Bose–Hubbard model on the triangular lattice at fixed chemical potential: moment bootstrap

Each site of the infinite triangular lattice holds any number of bosons, n = b†b. A site has 6 neighbours.
H = −Σ_⟨ij⟩ (b_i†b_j + h.c.) + 8 Σ n_i(n_i − 1) − 5 Σ n_i.
Bound e, the lowest energy per site over all particle numbers.

Bounds and proved ranges are rounded outwards (lower ends down, upper ends up). Gaps come from the rounded bounds.

For a first lower bound, dropping (b_i − b_j)†(b_i − b_j) ≥ 0 from every bond leaves 8n(n − 1) − 11n on each site. For n = 0, 1, 2, … this convex function starts 0, −11, −6, 15, so e ≥ −11.

Trial states give the upper bounds −6.522 from a mean-field product with ⟨n⟩ = 1.02 and |⟨b⟩| = 0.84; −6.579 from a product of clusters of 4 sites.

The bootstrap works with the moments of a large periodic lattice's ground state, which stays a ground state when averaged over the space group, complex conjugation and the global phase. Let 1 be a neighbour of site 0, and average over the choices. Then
e = −5⟨n⟩ + 8⟨b†²b²⟩ − 6⟨b₀†b₁⟩.
Minimizing this under constraints that the ground state obeys gives a lower bound. For any operators O, the matrix ⟨O†O′⟩ is positive (positivity), and ⟨[H, O]⟩ = 0 (stationarity). As no O can lower the energy, the matrix G(O, O′) = ½⟨O†[H, O′] + O′†[H, O]⟩ is positive too (stability). For example,
G(b, b) = 5⟨n⟩ − 16⟨b†²b²⟩ + 6⟨b₀†b₁⟩
G(b†, b†) = −5 + 27⟨n⟩ + 16⟨b†²b²⟩ − 6⟨b₀†b₁⟩
G(n, n) = 6⟨b₀†b₁⟩
G(b², b²) = −6⟨b†²b²⟩ − 32⟨b†³b³⟩ + 12⟨b₀†²b₀b₁⟩
G(b†b², b†b²) = −11⟨b†²b²⟩ − 43⟨b†³b³⟩ − 16⟨b†⁴b⁴⟩ + 12⟨b₀†²b₀b₁⟩ + 6⟨b₀†³b₀²b₁⟩
G(b†², b†²) = 12 + 216⟨n⟩ + 198⟨b†²b²⟩ + 32⟨b†³b³⟩ − 24⟨b₀†b₁⟩ − 12⟨b₀†²b₀b₁⟩
G(b, b†b²) = −11⟨b†²b²⟩ − 16⟨b†³b³⟩ + 6⟨b₀†²b₀b₁⟩

The first rung is positivity for the operators 1, b₀², b₀³, and b, b† and n on site 0 and its 6 neighbours. Later rungs add stationarity and stability, which grow with the moments in use, and these groups of operators with their adjoints (not counting any that the first rung has):
hops (12 operators): b_i†b_j, n_j on bonds at site 0
far (24 operators): b within two steps
cubics (62 operators): b_i, n_i b_i, n_i b_j, b_i†b_j² on the hops' bonds
pairs (25 operators): b_i², b_i b_j there
quartics (37 operators): b_i†²b_i², b_i†²b_i b_j, n_i n_j there
integers: ⟨O†(n₀ − m)(n₀ − m − 1)O′⟩ is positive, for m = 0…3 and O of degree 2 or less
Each dual certificate is checked in interval arithmetic. Its residual is controlled by a priori bounds ⟨b†ᵏbᵏ⟩ ≤ 1.7, 1.2, 0.69, 0.54, … for k = 1, 2, …, which follow from G(bᵏ, bᵏ) ≥ 0.

Each row keeps the earlier constraints. Where there was a choice, the first column shows the gap that each candidate would leave, and the best was taken. Gaps to −6.579 are relative to the size of the best trial state's hopping energy, which is 4.27.
gap if added | added | moments | largest matrix | e ≥ | gap | seconds (other candidates excluded)
– | first rung | 9 | 8 | −11.282 | 110% | 0.02
– | stationarity and stability | 14 | 8 | −11.282 | 110% | 0.02
hops 23%, far 110%, cubics 23%, pairs 110%, quartics 81%, integers 104% | cubics | 65 | 38 | −7.558 | 23% | 0.09
hops 15%, far 22%, pairs 21%, quartics 15%, integers 17% | quartics | 134 | 45 | −7.209 | 15% | 0.1
hops 11%, far 14%, pairs 15%, integers 15% | hops | 406 | 57 | −7.049 | 11% | 0.7
far 9.0%, pairs 11%, integers 11% | far | 527 | 57 | −6.962 | 9.0% | 1
pairs 8.9%, integers 8.8% | integers | 527 | 57 | −6.956 | 8.8% | 2
– | pairs | 527 | 57 | −6.953 | 8.8% | 2
The last rung has 51 stationarity equations. Its gap is 18% without stability, 15%* without quartics, 12% without hops, 12% without cubics, 11% without far, 8.9% without integers and still 8.8% without pairs or without stationarity. An asterisk means that the solver stalled short of the optimum, and the entry is the best that was certified with those constraints or some of them.

Some optimal moments of the first and last rungs follow. They are uncertified, and quantities at an optimum use their unrounded values. Extremizing a moment on the last rung, with the energy held below the best trial state's, proves a range for it. A dash marks a first-rung moment that isn't in e.
moment | first rung | last rung | proved range
⟨n⟩ | 1.19 | 1.03 | 0.93 to 1.13
⟨b†²b²⟩ | 0.22 | 0.33 | 0.17 to 0.44
⟨b₀†b₁⟩ | 1.19 | 0.73 | 0.51 to 0.82
⟨n₀n₁⟩ | – | 1.02 | 0.81 to 1.23
⟨b†³b³⟩ | – | 0.034 | 0.009 to 0.055
At the last optimum, G(b, b†b²)² ≤ G(b, b) G(b†b², b†b²) reads 1.23² ≤ 4.35 × 1.27. The bounds leave open whether the density is exactly 1. In all, −6.953 ≤ e ≤ −6.579. Fitted to the last rung's moments, the operator A ≈ b₀ + 1.71n₀b₀ − 0.3 Σ_j b_j + 0.043n₀ Σ_j b_j − 0.14 Σ_j n_j b_j has ⟨A†A⟩ = 0.0010 before rounding, against 1.0 for its first term alone, so its square is a nearly tight constraint.

With stationarity, stability, cubics, quartics and hops added, at other chemical potentials:
coefficient of Σ n | e ≥ | trial state's e | ⟨n⟩
3 | −0.82 | −0.62 | 0.27 to 0.56
−1 | −3.41 | −2.98 | 0.62 to 0.95
−9 | −11.65 | −11.13 | 1.09 to 1.44
−13 | −17.33 | −16.71 | 1.35 to 1.71